A Coulomb centre in an anisotropic trap

(a) A particle in three dimensions has H = p₁² + p₂² + (9/4)p₃² − 2/r + x²/16 + z²/4, with ħ = 1 and momenta p₁, p₂, p₃ along x, y, z. Enclose its lowest energy E₀.
(b) As in (a), with H = p₁² + p₂² + (9/4)p₃² − 2/r + x²/16 + y²/16 + z²/4.
(c) As in (a), with H = p₁² + p₂² + (9/4)p₃² − 2/r + x²/16 + y² + z²/4.

Bounds are rounded outwards (lower ones down, upper ones up). Gaps and percentages come from the rounded numbers as printed.

(a) Split the coefficient of pᵢ² as sᵢ² + tᵢ². Expanding Σ‖(sᵢ∂ᵢ + κxᵢ/r)ψ‖² ≥ 0 gives Σsᵢ²pᵢ² ≥ (κ/r)Σsᵢ(1 − xᵢ²/r²) − κ², and the last sum is at least that of the two smallest sᵢ, so κ can be set to cancel the Coulomb term. The rest of each kinetic term goes to the trap, as t²p² + w²x² ≥ tw.

All of the kinetic energy: s = (1, 1, 3/2) needs κ = 2/(1 + 1) = 1, so E₀ ≥ −1.

One share for all axes: s = (12/13, 12/13, 18/13) leaves t = (5/13, 5/13, 15/26), and needs κ = 2/(12/13 + 12/13) = 13/12, so E₀ ≥ −169/144 + 5/52 + 15/52 = −1477/1872 > −0.789.

A share for each axis: s = (24/25, 1, 9/10) leaves t = (7/25, 0, 6/5), and needs κ = 2/(9/10 + 24/25) = 100/93, so E₀ ≥ −10000/8649 + 7/100 + 3/5 > −0.487.

A radial state sees the averages over the axes, (17/12)(−∇² + V) with V = 5r²/68 − 24/(17r); call the bracket's lowest level ε. Take ψ = (1 + 3r/4)φ with φ = e^(−5r/4), so that ψ′/φ = −15r/16 − 1/2. Averaging over the normalized φ², ⟨rⁿ⁺¹⟩/⟨rⁿ⟩ = 2(n + 3)/5, so ⟨1/r⟩ = 5/4, ⟨r⟩ = 6/5, ⟨r²⟩ = 48/25, ⟨r³⟩ = 96/25 and ⟨r⁴⟩ = 1152/125. Then
  norm = ⟨9r²/16 + 3r/2 + 1⟩ = 27/25 + 9/5 + 1 = 97/25
  kinetic = ⟨225r²/256 + 15r/16 + 1/4⟩ = 27/16 + 9/8 + 1/4 = 49/16
  potential = ⟨45r⁴/1088 + 15r³/136 + 5r²/68 − 27r/34 − 36/17 − 24/(17r)⟩ = 162/425 + 36/85 + 12/85 − 81/85 − 36/17 − 30/17 = −1653/425
and ε ≤ (49/16 − 1653/425)/(97/25) = −5623/26384 < −0.213. Hence, from the unrounded value, E₀ ≤ (17/12)ε ≤ −5623/18624 < −0.301.

So −0.487 ≤ E₀ ≤ −0.301, a gap of 15% of the kinetic energy (1.25). Numerically (uncertified) E₀ ≈ −0.3337. On the same scale the lower bounds −1.000, −0.789 and −0.487 miss it by 53%, 36% and 12%, and the upper by 2.6%.

(b) All of the kinetic energy: s = (1, 1, 3/2) needs κ = 2/(1 + 1) = 1, so E₀ ≥ −1.

One share for all axes: s = (12/13, 12/13, 18/13) leaves t = (5/13, 5/13, 15/26), and needs κ = 2/(12/13 + 12/13) = 13/12, so E₀ ≥ −169/144 + 5/52 + 5/52 + 15/52 = −1297/1872 > −0.693.

A share for each axis: s = (12/13, 12/13, 9/10) leaves t = (5/13, 5/13, 6/5), and needs κ = 2/(9/10 + 12/13) = 260/237, so E₀ ≥ −67600/56169 + 5/52 + 5/52 + 3/5 > −0.412.

A radial state sees the averages over the axes, (17/12)(−∇² + V) with V = 3r²/34 − 24/(17r); call the bracket's lowest level ε. Take ψ = (1 + 3r/2)φ with φ = e^(−3r/2), so that ψ′/φ = −9r/4. Averaging over the normalized φ², ⟨rⁿ⁺¹⟩/⟨rⁿ⟩ = (n + 3)/3, so ⟨1/r⟩ = 3/2, ⟨r⟩ = 1, ⟨r²⟩ = 4/3, ⟨r³⟩ = 20/9 and ⟨r⁴⟩ = 40/9. Then
  norm = ⟨9r²/4 + 3r + 1⟩ = 3 + 3 + 1 = 7
  kinetic = ⟨81r²/16⟩ = 27/4
  potential = ⟨27r⁴/136 + 9r³/34 + 3r²/34 − 54r/17 − 72/17 − 24/(17r)⟩ = 15/17 + 10/17 + 2/17 − 54/17 − 72/17 − 36/17 = −135/17
and ε ≤ (27/4 − 135/17)/7 = −81/476 < −0.170. Hence, from the unrounded value, E₀ ≤ (17/12)ε ≤ −27/112 < −0.241.

So −0.412 ≤ E₀ ≤ −0.241, a gap of 13% of the kinetic energy (1.33). Numerically (uncertified) E₀ ≈ −0.2792. On the same scale the lower bounds −1.000, −0.693 and −0.412 miss it by 54%, 31% and 10%, and the upper by 2.9%.

(c) All of the kinetic energy: s = (1, 1, 3/2) needs κ = 2/(1 + 1) = 1, so E₀ ≥ −1.

One share for all axes: s = (4/5, 4/5, 6/5) leaves t = (3/5, 3/5, 9/10), and needs κ = 2/(4/5 + 4/5) = 5/4, so E₀ ≥ −25/16 + 3/20 + 3/5 + 9/20 = −29/80 > −0.37.

A share for each axis: s = (12/13, 4/5, 9/10) leaves t = (5/13, 3/5, 6/5), and needs κ = 2/(4/5 + 9/10) = 20/17, so E₀ ≥ −400/289 + 5/52 + 3/5 + 3/5 = −6607/75140 > −0.09.

A radial state sees the averages over the axes, (17/12)(−∇² + V) with V = 21r²/68 − 24/(17r); call the bracket's lowest level ε. Take ψ = (1 + 7r/4)φ with φ = e^(−7r/4), so that ψ′/φ = −49r/16. Averaging over the normalized φ², ⟨rⁿ⁺¹⟩/⟨rⁿ⟩ = 2(n + 3)/7, so ⟨1/r⟩ = 7/4, ⟨r⟩ = 6/7, ⟨r²⟩ = 48/49, ⟨r³⟩ = 480/343 and ⟨r⁴⟩ = 5760/2401. Then
  norm = ⟨49r²/16 + 7r/2 + 1⟩ = 3 + 3 + 1 = 7
  kinetic = ⟨2401r²/256⟩ = 147/16
  potential = ⟨1029r⁴/1088 + 147r³/136 + 21r²/68 − 147r/34 − 84/17 − 24/(17r)⟩ = 270/119 + 180/119 + 36/119 − 63/17 − 84/17 − 42/17 = −837/119
and ε ≤ (147/16 − 837/119)/7 = 4101/13328 < 0.31. Hence, from the unrounded value, E₀ ≤ (17/12)ε ≤ 1367/3136 < 0.44.

So −0.09 ≤ E₀ ≤ 0.44, a gap of 30% of the kinetic energy (1.76). Numerically (uncertified) E₀ ≈ 0.189. On the same scale the lower bounds −1.00, −0.37 and −0.09 miss it by 68%, 32% and 16%, and the upper by 14%.